Sums of squares for the gap of a qubit chain with a matrix-product ground state

On an infinite chain with the states |0⟩, |1⟩, Ω has amplitudes ⋯A(s₁)A(s₂)⋯, where
A(0) = [[1,−1], [−1,1]]
A(1) = [[1,−1], [1,1]]
In H = Σhᵢ, each h projects 3 adjacent sites on the kernel of their density matrix in Ω. Bound the bulk gap Δ.

All bounds are rounded outwards (lower ones down, upper ones up). The percentage width comes from the printed bounds, as does the percentage after “at least”, which is rounded down.

The entries of A(s₁)A(s₂)A(s₃) give the 3-site states that occur in Ω:
(1,1): 4|000⟩ + 2|010⟩ − 2|011⟩ + 4|100⟩ + 2|110⟩ − 2|111⟩
(1,2): −4|000⟩ − 4|001⟩ − 2|010⟩ − 2|011⟩ − 4|100⟩ − 4|101⟩ − 2|110⟩ − 2|111⟩
(2,1): −4|000⟩ − 2|010⟩ + 2|011⟩ + 2|110⟩ + 2|111⟩
(2,2): 4|000⟩ + 4|001⟩ + 2|010⟩ + 2|011⟩ − 2|110⟩ − 2|111⟩
They span 4 of 8 dimensions. Products of length 3 span all 2×2 matrices and 4 sites have exactly 4 zero-energy states. So on any longer stretch those differ only by their end indices, and Ω is the infinite chain's only one. The range of h is the orthogonal complement, spanned by these orthogonal vectors (squared norms in brackets):
φ₁ = |001⟩ − |010⟩ − |011⟩ (3)
φ₂ = |100⟩ − |101⟩ − |110⟩ + |111⟩ (4)
φ₃ = |000⟩ − |100⟩ − |101⟩ + |110⟩ + |111⟩ (5)
φ₄ = 12|000⟩ − 10|001⟩ − 20|010⟩ + 10|011⟩ + 3|100⟩ + 3|101⟩ − 3|110⟩ − 3|111⟩ (780)

The transfer map E(X) = ΣA(s)XA(s)ᵀ is [[2,−2,−2,2], [0,2,0,−2], [0,0,2,−2], [2,0,0,2]] on X₁₁,X₁₂,X₂₁,X₂₂. From (x − 2)(x³ − 6x² + 8x − 16) = 0 its top eigenvalue is λ = 5.043, with left eigenvector L = [[1,−0.6573], [−0.6573,1.521]] and right R = [[1,−0.4320], [−0.4320,0.6573]]. The next in modulus is 2, so the correlation length is 1.08.

Upper bound. Superpose, with phases zˣ = e^(ikx), the states in which site x has B in place of A, where B(0) = 0, B(1) = e₁₁ − 3e₂₁ in matrix units eᵢⱼ. A term of H feels only the copies with B under it, and each φ contributes (from unrounded λ, L and R, here and below):
φ | N = ⟨φ|BAA + zABA + z²AAB⟩ | tr(N†LNR)/‖φ‖²
φ₁ | (−8z+2z²)e₁₁ + 8ze₁₂ + (8z−2z²)e₂₁ − 8ze₂₂ | 211.45 − 58.595 cos k
φ₂ | −2z²e₁₁ + 2z²e₂₁ | 3.8360
φ₃ | (8z−2z²)e₁₁ − 8ze₁₂ + (−4z+2z²)e₂₁ + 4ze₂₂ | 68.831 − 25.173 cos k
φ₄ | (−64z−14z²)e₁₁ + 64ze₁₂ + (52z+14z²)e₂₁ − 52ze₂₂ | 41.645 + 11.276 cos k
The sum 325.76 − 72.492 cos k, over λ³tr(LR) = 329.30, is the energy per site: 0.7691 at k = 0. Less their component 0.0996 along Ω, copies 0,1,2,3 sites apart overlap by 1.43, 0.480, 0.0718, 0.0169, and the Fourier sum of all overlaps is the squared norm per site, 2.638. So Δ ≤ 0.292. The single mode Σₓe^(ikx)(Oₓ − ⟨O⟩)Ω with O = |1⟩⟨0| and k = 0 gives 0.591. Optimizing B on 1, 2, 3, 4, 5, 6 sites (4, 8, 16, 32, 64, 128 parameters, 0.1 s) gives Δ ≤ 0.2913, 0.2901, 0.28946, 0.28943, 0.28942, 0.28942 at k = 0.

A short certificate, checked exactly, is M = 0.5{h₁,h₂} + 0.5{h₂,h₃} + {h₁,h₃} + 0.25h₁ + 0.37h₂ + 0.26h₃ ≥ 0, with h² = h. The anticommutators have total weight 1 at each distance up to 2, as in H², and farther terms commute and have products ≥ 0. So the translates of M add up to at most H² − 0.12H, and Δ ≥ 0.12.

Lower bounds. Let εₘ be the least nonzero level of m consecutive terms with open ends. Terms more than 2 apart commute, so their products are ≥ 0, and ‖h‖ ≤ 1. Squaring the block and adding its translates, as Knabe did, then gives Δ ≥ (mεₘ − 2²)/(m − 2), which no length below makes positive. More flexibly, a semidefinite program makes Σᵢⱼhᵢhⱼ/(m − |i − j|) − γΣhᵢ/m + Y⊗1 − 1⊗Y ≥ 0 on the block, where Y acts on the excited states of m − 1 terms, within each class of strings that they connect. Over all translates Y cancels and only distant products are missing, so H² ≥ γH and Δ ≥ γ.
m | largest matrix | εₘ ≥ | unknowns in Y | γ | seconds
3 | 32 | 0.3981 | 78 | 0.263 | 0.03
4 | 64 | 0.3566 | 406 | 0.2864 | 0.1
5 | 128 | 0.3329 | 1830 | 0.28900 | 2
6 | 256 | 0.3173 | – | not run | 0.03
7 | 512 | 0.3112 | – | not run | 0.2

What mattered at m = 5. Each version of that inequality is limited by a worst block state (uncertified), whose products at distance 0, 1, … add up to about the best γ, in units of its energy. With Y = 0 it has 7, 24, 38, 24, 7% of its energy on successive terms, whereas Y forces equal shares.
version | products by distance | γ
Y = 0 | 1.000, −0.839, 0.015, 0.003, 0.0002 | 0.178
no products beyond distance 2 | 1.000, −0.808, 0.076 | 0.268
full | 1.000, −0.788, 0.071, 0.005, 0.001 | 0.28900

So 0.28900 ≤ Δ ≤ 0.28942, a width of 0.15% of the upper bound. The level ε₇ exceeds Δ by at least 7.5%. A ring of 14 sites has gap 0.289 (uncertified).